Two bosons in a triple well, in one dimension

Two bosons (ħ = m = 1) move in the continuum on the whole line, in the potential v(x) = −3.5 exp(−(x + 3)²) − 3 exp(−x²) − 3 exp(−(x − 3)²). They have the softened dipolar repulsion w(r) = 2/(r² + 0.5625)^(3/2). E is the lowest level, and E′ the second level.

Bounds, including those on v, orbital energies and Onsager's cost, are rounded outwards (lower ones down, upper ones up). Gaps come from the printed numbers.

Cutting the line at ±8 with Neumann conditions can only lower E, and v ≥ −0.001 outside. With one or two particles out there, their repulsion dropped and the rest bounded as below, the energy is at least −2.378 − 0.001 = −2.379 or −2 × 0.001 = −0.002. So a lower bound for |x| < 8 holds on the whole line, up to −2.379.

Inside the cuts, orbitals 1 to 4 have energies of at least −2.378, −2.021, −1.935, −0.709. Dropping w gives E ≥ −2 × 2.378 = −4.756.

Onsager: w is positive definite, so the two particles with countercharges 0.5, 0.4 and 0.3 at −3, 0 and 3 have energy ≥ 0, self-terms included. In place of their repulsion, v gains 0.5w(|x + 3|) + 0.4w(|x|) + 0.3w(|x − 3|), at a cost of ½(2 + 0.5² + 0.4² + 0.3²)w(0) + 0.32w(3) + 0.15w(6) ≤ 5.949. The new levels inside the cuts give E ≥ −2 × 1.041 − 5.949 = −8.031, worse than dropping w.

A preliminary trial state gives E ≤ −4.36. Bazley's inequality w ≥ P[P(w + c)⁻¹P]⁻¹P − c holds for any projection P and shift c > 0. If P keeps the orbital products with energy under the cutoff −4.36 + c, all others stay at or above −4.36, and a finite matrix gives the bound. For the orbitals (1,1) alone, ⟨w⟩ ≈ 2.664 would become 1/0.8375 − 0.02 ≈ 1.174 at c = 0.02. The cutoff −4.34 keeps (1,1) and (1,2), where 1/(w + 0.02) ≈ [[0.838, −1.160], [−1.160, 21.483]]. From unrounded entries and orbital energies, H becomes [[−3.484, 0.070], [0.070, −4.368]], which gives −4.374. The final trial state's main configurations in the first eight orbitals have these uncertified weights.
orbitals | energy | in that matrix's lowest state | in the final trial state
(1,2) | −2.378 − 2.021 = −4.399 | 0.9939 | 0.8272
(1,3) | −2.378 − 1.935 = −4.313 | left out | 0.1641
(1,1) | −2 × 2.378 = −4.756 | 0.0061 | 0.0056
(2,2) | −2 × 2.021 = −4.042 | left out | 0.0017
(2,3) | −2.021 − 1.935 = −3.956 | left out | 0.0007
(1,4) | −2.378 − 0.709 = −3.087 | left out | 0.0004
all others | – | under 0.0005 | 0.0003

Rayleigh–Ritz with walls at ±8 gives upper bounds, and gaps are relative to w's effect, 0.396.
c | cutoff | Neumann states | lower | upper | gap | time
0.02 | −4.34 | 2 | −4.374 | −4.311 | 16% | 20 ms
1.5 | −2.86 | 7 | −4.3606 | −4.3595 | 0.28% | 20 ms
3 | −1.36 | 26 | −4.360344 | −4.360259 | 0.021% | 20 ms
5 | 0.64 | 65 | −4.3603306 | −4.3603236 | 0.0018% | 30 ms
Neumann cuts at ±4 give −4.732 inside and −3.857 outside, and walls there give −4.081. Neumann cuts at ±5 give −4.369 inside and −2.447 outside, and walls there give −4.352. Altogether −4.3603306 ≤ E ≤ −4.3603236.

The same method encloses the other states.
state | bound without w (inside the cuts) | main orbitals and weight | lower | upper | minus E
second level | −4.399 | (1,3), 81% | −4.2384051 | −4.2384019 | [0.1219185, 0.1219287]
third level | −4.313 | (2,2), 54% | −3.8543381 | −3.8543347 | [0.5059855, 0.5059959]

Other repulsions give:
w | E | E′ − E
0.2/(r² + 0.5625)^(3/2) | [−4.50298, −4.50296] | [0.12108, 0.12111]
0.5/(r² + 0.5625)^(3/2) | [−4.39014, −4.39013] | [0.08313, 0.08315]
1/(r² + 0.5625)^(3/2) | [−4.37552, −4.37550] | [0.09456, 0.09459]
3/(r² + 0.5625)^(3/2) | [−4.35027, −4.35026] | [0.15384, 0.15386]